Bound states of a network with five attractive vertices and two leads

The wires are AB, AC, BD, BH, CG, DE, EF, EH, FG of length 1. Half-infinite leads start at C and F. A continuous ψ has the energy ∫ψ′² + Σαψ(vertex)², with α = −2 at A, C and H; α = −1 at D and G; α = 0 at B, E and F. Count the levels λ = −κ² below the continuum, and bound them.

Bounds on λ and κ are rounded outwards (lower ones down, upper ones up), and for the supersolution κ coth κℓ is rounded down and κ/sinh κℓ up. Percentages and factors come from the printed bounds, and are rounded up.

For given vertex values, named after the vertices, the least energy is approached with ψ linear on the wires and nearly constant on the leads:

3B² + D² + 3E² + 2F² + G² − 2AB − 2AC − 2BD − 2BH − 2CG − 2DE − 2EF − 2EH − 2FG
= (D − B − E)² + 2(F − E/2 − G/2)² + (1/2)(G − 2C − E)² − 2(C + A/2 + E/2)² + (1/2)(A − 2B + E)² + (E − H)² − (H + B)² + B².

With two negative squares, there are exactly two negative levels.

Cutting every wire at its midpoint lowers all levels, and forcing ψ = 0 at a vertex's neighbours raises the lowest. Either way, each attractive vertex is left at the centre of a star, whose κ solves one equation.

vertex | cut star | pinned star
A, H | κ[2 tanh(κ/2)] = 2, κ ≤ 1.544 | unbound: Σ1/ℓ = 2 ≥ 2
C | κ[1 + 2 tanh(κ/2)] = 2, κ ≤ 1.028 | unbound: Σ1/ℓ = 2 ≥ 2
D, G | κ[2 tanh(κ/2)] = 1, κ ≤ 1.044 | unbound: Σ1/ℓ = 2 ≥ 1

So λ₁ ≥ −2.39. No pinned star binds, though the network does.

For given vertex values, the least energy plus κ²∫ψ² is a quadratic form. Its matrix Q has the diagonal α + κ×(leads) + Σκ coth κℓ and the off-diagonals −κ/sinh κℓ. At κ = 1.12, (κ coth κℓ, κ/sinh κℓ) is (1.386, 0.818) for ℓ = 1. Rounded down and applied to (102, 38, 58, 27, 20, 11, 32, 62), Q gives

A: 0.772×102 − 0.818×(38 + 58) = 0.216
B: 4.158×38 − 0.818×(102 + 27 + 62) = 1.766
C: 1.892×58 − 0.818×(102 + 32) = 0.124
D: 1.772×27 − 0.818×(38 + 20) = 0.4
E: 4.158×20 − 0.818×(27 + 11 + 62) = 1.36
F: 3.892×11 − 0.818×(20 + 32) = 0.276
G: 1.772×32 − 0.818×(58 + 11) = 0.262
H: 0.772×62 − 0.818×(38 + 20) = 0.42

Such a positive vector with no negative row (a supersolution) makes Q positive semidefinite, so λ₁ ≥ −1.2544. In general Q has one negative pivot for each level below −κ². Take the pivots from A to H.

At κ = 1.115 they are 0.767, 3.28, 0.774, 1.50, 3.70, 3.70, 0.666, 0.00041, and at 1.114 the negative one is H's −0.011, so −1.2433 ≤ λ₁ ≤ −1.2409.
At κ = 0.865 they are 0.476, 2.07, −1.62, 1.40, 3.15, 3.09, 1.62, 0.00044, and at 0.864 the negative ones are C's −1.6 and H's −0.0020, so −0.7483 ≤ λ₂ ≤ −0.7464.

Against those upper bounds, κ² of the deepest cut stars overstates the binding energies by at most 93% and a factor of 3.2, and the supersolution, with κ set just above the numerical ground state's, overstates the first by at most 1.1%.

With R the inverse of the zero-energy form's matrix, changing one α by −1/Rᵥᵥ makes that form singular, and a level passes through zero.

vertex | α | Rᵥᵥ | the count becomes
A | −2 | 11 | 3 for α < −23/11 ≈ −2.09
B | 0 | 1 | 3 for α < −1
C | −2 | 1 | 3 for α < −3
D | −1 | 1 | 3 for α < −2
E | 0 | 1 | 3 for α < −1
F | 0 | 5 | 3 for α < −1/5
G | −1 | 11 | 3 for α < −12/11 ≈ −1.09
H | −2 | 0 | 2 for every α